Bounds on the lowest ²E′ and ⁴A₂′ levels of B₃¹²⁺ (equilateral triangle, R = 0.4 bohr)

Three electrons move in the continuum around fixed nuclei: B(1), B(2) and B(3) form an equilateral triangle of side R, where R = 0.4. In atomic units Ĥ = h₁ + h₂ + h₃ + 1/r₁₂ + 1/r₁₃ + 1/r₂₃, with h = −∇²/2 − 5/r_B(1) − 5/r_B(2) − 5/r_B(3). Energies omit the nuclear repulsion, 3·25/0.4 = 187.5. The point group is D3h, with B(1) at (0.23, 0, 0), B(2) at (−0.12, 0.20, 0) and B(3) at (−0.12, −0.20, 0). In each of the sectors ²E′ (transforming like x) and ⁴A₂′ (transforming like y(3x² − y²)), the levels are E₀ ≤ E₁ ≤ …, with each multiplet counted once. Enclose E₀.

Bounds are rounded outwards (lower ones and ρ down, upper ones up). Percentage gaps come from the printed numbers.

The simplest bound unites the centres. With the hydrogen-like g_A = −∇²/2 − 15/r_A, h = (1/3)g_B(1) + (1/3)g_B(2) + (1/3)g_B(3), so dropping the repulsion and filling each g's shells gives at least −253.125 for doublets (1s² 2s) and −168.75 for quartets (1s 2s 2p). The states of h below −5.1 are counted by the eigenvalues above 1 of its Birman–Schwinger kernel. Expanding that in 1950 Sturmians, with a bound on the rest, shows that eigenvalue number 31 is at most 0.961, so there are only 30: 7×a₁′ + 6×e′ + 4×a₂″ + 3×e″ + a₂′. Gaussian orbitals |i⟩ approximate those, and 2×e′ + e″ + 2×a₁′ + a₂″ more allow for correlation. Bounds on their residuals prove h ≥ Σ eᵢ|i⟩⟨i| − 5.1(1 − P), where P projects on all 39. These are the main ones used below, with their radius about the centre of charge and their e:

orbital | √⟨r²⟩ | e
1a₁′ | 0.289 | −42.951
1e′ | 0.397 | −27.876
1a₂″ | 0.507 | −20.517
2a₁′ | 0.724 | −16.543
2e′ | 0.72 | −13.512
1e″ | 0.79 | −11.957
3e′ | 0.94 | −11.752
4e′ | 1.4 | −7.414

Without repulsion a configuration has its bare energy, the sum of its e. Bazley's projection restores part of the repulsion: by Cauchy–Schwarz, 1/r₁₂ is at least the operator that is (Q r₁₂ Q)⁻¹ on a set Q of orbital pairs and 0 elsewhere. One use of it is to split Ĥ into pairs, as half the sum of hᵢ + hⱼ + 2/rᵢⱼ. Each term is then above −66.577 (³E′) as a triplet and −79.647 (¹A₁′) as a singlet. That gives (3/4)(−66.577 − 79.647) ≥ −109.668 for doublets, which have on average 3/2 pairs of each kind, and (3/2)(−66.577) ≥ −99.866 for quartets, whose three pairs are all triplets. With the three projected repulsions kept together, a state with an electron outside P is only known to lie above the other two electrons' bound plus that electron's −5.1. That is a ceiling on the bounds, at −82.724 − 5.1 = −87.824 for doublets and −68.684 − 5.1 = −73.784 for quartets. With all pairs in Q, the sectors with the lowest bounds are:

sector | lowest configuration | bare | configurations | E₀ ≥
²E′ | (1a₁′)² 1e′ | −42.951 − 42.951 − 27.876 = −113.778 | 3416 | −105.862
²A₂″ | (1a₁′)² 1a₂″ | −42.951 − 42.951 − 20.517 = −106.419 | 1766 | −99.208
²A₁′ | (1a₁′)² 2a₁′ | −42.951 − 42.951 − 16.543 = −102.445 | 1890 | −96.145
²E″ | (1a₁′)² 1e″ | −42.951 − 42.951 − 11.957 = −97.859 | 3172 | −91.932
²A₂′ | 1a₁′ (1e′)² | −42.951 − 27.876 − 27.876 = −98.703 | 1522 | −90.941
⁴A₂′ | 1a₁′ (1e′)² | −42.951 − 27.876 − 27.876 = −98.703 | 758 | −92.408
⁴E″ | 1a₁′ 1e′ 1a₂″ | −42.951 − 27.876 − 20.517 = −91.344 | 1502 | −85.436
⁴E′ | 1a₁′ 1e′ 2a₁′ | −42.951 − 27.876 − 16.543 = −87.370 | 1540 | −82.258
⁴A₁′ | 1a₁′ 1e′ 2e′ | −42.951 − 27.876 − 13.512 = −84.339 | 790 | −79.409
⁴A₁″ | 1a₁′ 1e′ 1e″ | −42.951 − 27.876 − 11.957 = −82.784 | 711 | −77.959

The next bare energies in ²E′ are (1a₁′)² 2e′ at −99.414, 1a₁′ (1e′)² at −98.703 and (1a₁′)² 3e′ at −97.654. The next bare energies in ⁴A₂′ are 1a₁′ 1e′ 2e′ at −84.339, 1a₁′ 1e′ 3e′ at −82.579 and 1a₁′ 1e′ 4e′ at −78.241. With Q limited to pairs of the lowest orbitals (39 s in all), the ceiling and the first two levels' bounds are:

orbitals | ²E′ ceiling | E₀ ≥ | E₁ ≥ | ⁴A₂′ ceiling | E₀ ≥ | E₁ ≥
3 | −88.194 | −106.755 | −96.607 | −74.004 | −93.024 | −82.417
4 | −88.178 | −106.738 | −96.591 | −74.004 | −93.024 | −82.417
5 | −88.106 | −106.614 | −96.519 | −73.965 | −92.950 | −82.378
9 | −88.098 | −106.545 | −94.751 | −73.947 | −92.899 | −80.600
13 | −88.072 | −106.445 | −93.677 | −73.919 | −92.794 | −79.618
18 | −88.051 | −106.396 | −93.565 | −73.905 | −92.761 | −79.523
30 | −88.033 | −106.349 | −93.541 | −73.892 | −92.723 | −79.503
35 | −88.005 | −106.222 | −93.419 | −73.861 | −92.614 | −79.404
39 | −87.824 | −105.862 | −93.214 | −73.784 | −92.408 | −79.300

For a normalized ψ of K symmetrized correlated Gaussians, λ = ⟨Ĥ⟩ is an upper bound and r = (Ĥ − λ)ψ is the residual. If λ < ρ ≤ E₁, then (Ĥ − E₀)(Ĥ − ρ) ≥ 0, which gives Temple's E₀ ≥ λ − ‖r‖²/(ρ − λ). Even with half its kinetic energy, h is certified to stay above −56. So with T the electrons' kinetic energy and any s > 0, Ĥ + c ≥ (T + s)/2 for c = 168 + s/2. Dividing the product by Ĥ + c discounts the residual's short wavelengths, and gives the weighted bound E₀ ≥ λ − μ(ρ + c)/(ρ − λ) for a certified μ ≥ 2⟨r|(T + s)⁻¹|r⟩. Both norms are rounded up far enough to cover the rounding of λ.

²E′ has ρ = −93.22, s = 20 and c = 178:

K | λ | ‖r‖² | μ | Temple's bound | weighted bound | seconds
2 | −103.859 | 723 | 2.86 | −171.9 | −126.650 | 0.4
4 | −104.760 | 480 | 1.20 | −146.4 | −113.576 | 0.9
8 | −105.199 | 351 | 0.555 | −134.6 | −109.127 | 2.0
16 | −105.378 | 264 | 0.234 | −127.1 | −107.010 | 5.2
32 | −105.459 | 125 | 0.0668 | −115.7 | −105.922 | 18
64 | −105.482 | 74.9 | 0.0189 | −111.60 | −105.613 | 67
128 | −105.4880 | 37.2 | 0.00447 | −108.53 | −105.5189 | 270

In the last row ρ − λ = 12.2680, so the weighted bound subtracts 0.00447·84.78/12.2680 ≤ 0.0309.

⁴A₂′ has ρ = −79.3, s = 50 and c = 193:

K | λ | ‖r‖² | μ | Temple's bound | weighted bound | seconds
1 | −88.979 | 859 | 4.75 | −177.8 | −144.778 | 0.2
2 | −91.127 | 692 | 1.84 | −149.7 | −108.817 | 0.4
4 | −91.896 | 461 | 0.665 | −128.5 | −97.899 | 0.9
8 | −92.155 | 326 | 0.240 | −117.6 | −94.278 | 2.2
16 | −92.252 | 141 | 0.0551 | −103.2 | −92.736 | 7.0
32 | −92.274 | 69.5 | 0.0130 | −97.64 | −92.388 | 21
64 | −92.2794 | 41.2 | 0.00260 | −95.46 | −92.3022 | 72

In the last row ρ − λ = 12.9794, so the weighted bound subtracts 0.00260·113.7/12.9794 ≤ 0.0228.

Here are the lower bounds together. In brackets is each one's gap to the best upper bound, relative to the ionization energy (the ion's ground energy, from a separate trial function, less this level's upper bound: −82.529 + 105.488 = 22.959 for ²E′) and the mean electron repulsion (6.293 for ⁴A₂′).

method | ²E′ | ⁴A₂′
united centres | −253.125 (643%) | −168.75 (1215%)
bare | −113.778 (36%) | −98.703 (102%)
pairs | −109.668 (18%) | −99.866 (121%)
Bazley, 39 orbitals | −105.862 (1.6%) | −92.408 (2.0%)
Temple | −108.53 (13%) | −95.46 (51%)
weighted | −105.5189 (0.13%) | −92.3022 (0.36%)
E₀ ∈ | [−105.5189, −105.4880] | [−92.3022, −92.2794]

⁴A₂′ − ²E′ is in [13.1858, 13.2395], and the first row whose bound on ⁴A₂′ proves that order is "bare". Adding 187.5 for the centres puts ²E′ above 81.981, at least 119.481 above separated ground-state B⁴⁺ + B⁴⁺ + B⁴⁺ (−25/2 − 25/2 − 25/2 = −37.5). Adding 187.5 for the centres puts ⁴A₂′ above 95.197, at least 132.697 above separated ground-state B⁴⁺ + B⁴⁺ + B⁴⁺. The lowest doublet is ²E′, as the same methods give ²A₂″ ≥ −99.208, ²A₁′ ≥ −96.145, ²E″ ≥ −91.932 and at least −90.941 in every other sector. The lowest quartet is ⁴A₂′, as the same methods give ⁴E″ ≥ −85.436, ⁴E′ ≥ −82.258, ⁴A₁′ ≥ −79.409 and at least −77.959 in every other sector. The last trial functions have these means, which are not bounds (Σ runs over the electrons or their pairs, and equivalent centres are averaged):

state | kinetic energy | r₁₂ | Σ1/rᵢⱼ | Σ1/r_B(1)
²E′ | 52.718 | 0.471 | 8.038 | 11.083
⁴A₂′ | 60.771 | 0.547 | 6.293 | 10.623